Counting the bound states of a well between two plateaus

(a) A particle on the line has H = −d²/dx² + V with V = (1/2) tanh³x + 4 tanh²x + (1/2) tanh x (ħ²/2m = 1). How many levels E₀ < E₁ < … lie below the continuum? Also enclose the highest of them.
(b) As in (a), with V = tanh³x + 4 tanh²x + (1/2) tanh x.
(c) As in (a), with V = 2 tanh³x + 4 tanh²x + (1/2) tanh x.

Bounds are rounded outwards (lower ones down, upper ones up). Gaps and percentages come from the rounded numbers as printed.

(a) Put t = tanh x ∈ (−1, 1), so that t′ = 1 − t² and V = t³/2 + 4t² + t/2, which tends to 3 on the left and 5 on the right. The continuum starts at 3, which is also the min–max value of any level that doesn't exist.

The Rosen–Morse potential V₀ = 15t²/4 + t/2 has levels eₙ = 15/4 − (3/2 − n)² − (1/16)/(3/2 − n)² while 3/2 − n > 1/2, and a continuum from 13/4. Since
  V − V₀ + 1/4 = t³/2 + t²/4 + 1/4 = (t + 1)[(1/2)(t − 1/4)² + 7/32] ≥ 0
min–max gives E₁ ≥ 13/4 − 1/4 = 3. So there is at most one level.

Take ψ = φ = e^(−x/4) (sech x)^(3/2), so that ψ′/φ = −3t/2 − 1/4. Averaging over the normalized φ², (n + 3)⟨tⁿ⁺¹⟩ = n⟨tⁿ⁻¹⟩ − (1/2)⟨tⁿ⟩, so ⟨t⟩ = −1/6, ⟨t²⟩ = 13/48 and ⟨t³⟩ = −3/32. Then
  kinetic = ⟨9t²/4 + 3t/4 + 1/16⟩ = 39/64 − 1/8 + 1/16 = 35/64
  potential = ⟨t³/2 + 4t² + t/2⟩ = −3/64 + 13/12 − 1/12 = 61/64
and E₀ ≤ 35/64 + 61/64 = 3/2 = 1.5. That is below 3, so the count is exactly one.

For real W(x), integrating ‖ψ′ + Wψ‖² by parts gives H = A†A + U, with A = d/dx + W and U = V + W′ − W². As A†A ≥ 0, E₀ ≥ inf U, and a number lies under U if the difference can be written with no negative term. With W = bt + a, U = t³/2 + (−b² − b + 4)t² + (1/2 − 2ab)t + b − a², and inf U is largest near a = 0.215 and b = 1.47. For W = 29t/20 + 1/5,
  W′ = 29/20 − 29t²/20 and W² = 841t²/400 + 29t/50 + 1/25
  U = t³/2 + 179t²/400 − 2t/25 + 141/100
  U − 7/5 = t³/2 + 179t²/400 − 2t/25 + 1/100 = (t − 1/12)²(t/2 + 637/1200) + (t/200 + 1091/172800) ≥ 0
so E₀ ≥ 7/5 = 1.4.

So 1.400 ≤ E₀ ≤ 1.500, a gap of 6.7% of its binding energy (1.50). Numerically (uncertified) E₀ ≈ 1.4992. On the same scale the lower bound misses it by 6.6%, and the upper by 0.053%.

(b) Put t = tanh x ∈ (−1, 1), so that t′ = 1 − t² and V = t³ + 4t² + t/2, which tends to 5/2 on the left and 11/2 on the right. The continuum starts at 5/2, which is also the min–max value of any level that doesn't exist.

The Rosen–Morse potential V₀ = 15t²/4 + 3t/4 has levels eₙ = 15/4 − (3/2 − n)² − (9/64)/(3/2 − n)² while 3/2 − n > √6/4, and a continuum from 3. Since
  V − V₀ + 1/2 = t³ + t²/4 − t/4 + 1/2 = (t + 1)[(t − 3/8)² + 23/64] ≥ 0
min–max gives E₁ ≥ 3 − 1/2 = 5/2. So there is at most one level.

Take ψ = φ = e^(−x/3) (sech x)^(4/3), so that ψ′/φ = −4t/3 − 1/3. Averaging over the normalized φ², (n + 8/3)⟨tⁿ⁺¹⟩ = n⟨tⁿ⁻¹⟩ − (2/3)⟨tⁿ⟩, so ⟨t⟩ = −1/4, ⟨t²⟩ = 7/22 and ⟨t³⟩ = −47/308. Then
  kinetic = ⟨16t²/9 + 8t/9 + 1/9⟩ = 56/99 − 2/9 + 1/9 = 5/11
  potential = ⟨t³ + 4t² + t/2⟩ = −47/308 + 14/11 − 1/8 = 613/616
and E₀ ≤ 5/11 + 613/616 = 893/616 < 1.450. That is below 5/2, so the count is exactly one.

With W = bt + a, U = t³ + (−b² − b + 4)t² + (1/2 − 2ab)t + b − a², and inf U is largest near a = 0.267 and b = 1.37. For W = 7t/5 + 3/10,
  W′ = 7/5 − 7t²/5 and W² = 49t²/25 + 21t/25 + 9/100
  U = t³ + 16t²/25 − 17t/50 + 131/100
  U − 19/15 = t³ + 16t²/25 − 17t/50 + 13/300 = (t − 1/5)²(t + 269/268) + (243/6700)(t + 8/27)² ≥ 0
so E₀ ≥ 19/15 > 1.266.

So 1.266 ≤ E₀ ≤ 1.450, a gap of 17% of its binding energy (1.06). Numerically (uncertified) E₀ ≈ 1.4419. On the same scale the lower bound misses it by 17%, and the upper by 0.76%.

(c) Put t = tanh x ∈ (−1, 1), so that t′ = 1 − t² and V = 2t³ + 4t² + t/2, which tends to 3/2 on the left and 13/2 on the right. The continuum starts at 3/2, which is also the min–max value of any level that doesn't exist.

The Rosen–Morse potential V₀ = 2t² has levels eₙ = 2 − (1 − n)² while 1 − n > 0, and a continuum from 2. Since
  V − V₀ + 1/2 = 2t³ + 2t² + t/2 + 1/2 = (t + 1)(2t² + 1/2) ≥ 0
min–max gives E₁ ≥ 2 − 1/2 = 3/2. So there is at most one level.

Take ψ = φ = e^(−2x/3) (sech x)^(4/3), so that ψ′/φ = −4t/3 − 2/3. Averaging over the normalized φ², (n + 8/3)⟨tⁿ⁺¹⟩ = n⟨tⁿ⁻¹⟩ − (4/3)⟨tⁿ⟩, so ⟨t⟩ = −1/2, ⟨t²⟩ = 5/11 and ⟨t³⟩ = −53/154. Then
  kinetic = ⟨16t²/9 + 16t/9 + 4/9⟩ = 80/99 − 8/9 + 4/9 = 4/11
  potential = ⟨2t³ + 4t² + t/2⟩ = −53/77 + 20/11 − 1/4 = 271/308
and E₀ ≤ 4/11 + 271/308 = 383/308 < 1.244. That is below 3/2, so the count is exactly one.

With W = bt + a, U = 2t³ + (−b² − b + 4)t² + (1/2 − 2ab)t + b − a², and inf U is largest near a = 0.369 and b = 1.11. For W = t + 1/4,
  W′ = 1 − t² and W² = t² + t/2 + 1/16
  U = 2t³ + 2t² + 15/16
  U − 15/16 = 2t³ + 2t² = 2t²(t + 1) ≥ 0
so E₀ ≥ 15/16 > 0.937.

So 0.937 ≤ E₀ ≤ 1.244, a gap of 112% of its binding energy (0.274). Numerically (uncertified) E₀ ≈ 1.2261. On the same scale the lower bound misses it by 106%, and the upper by 6.5%.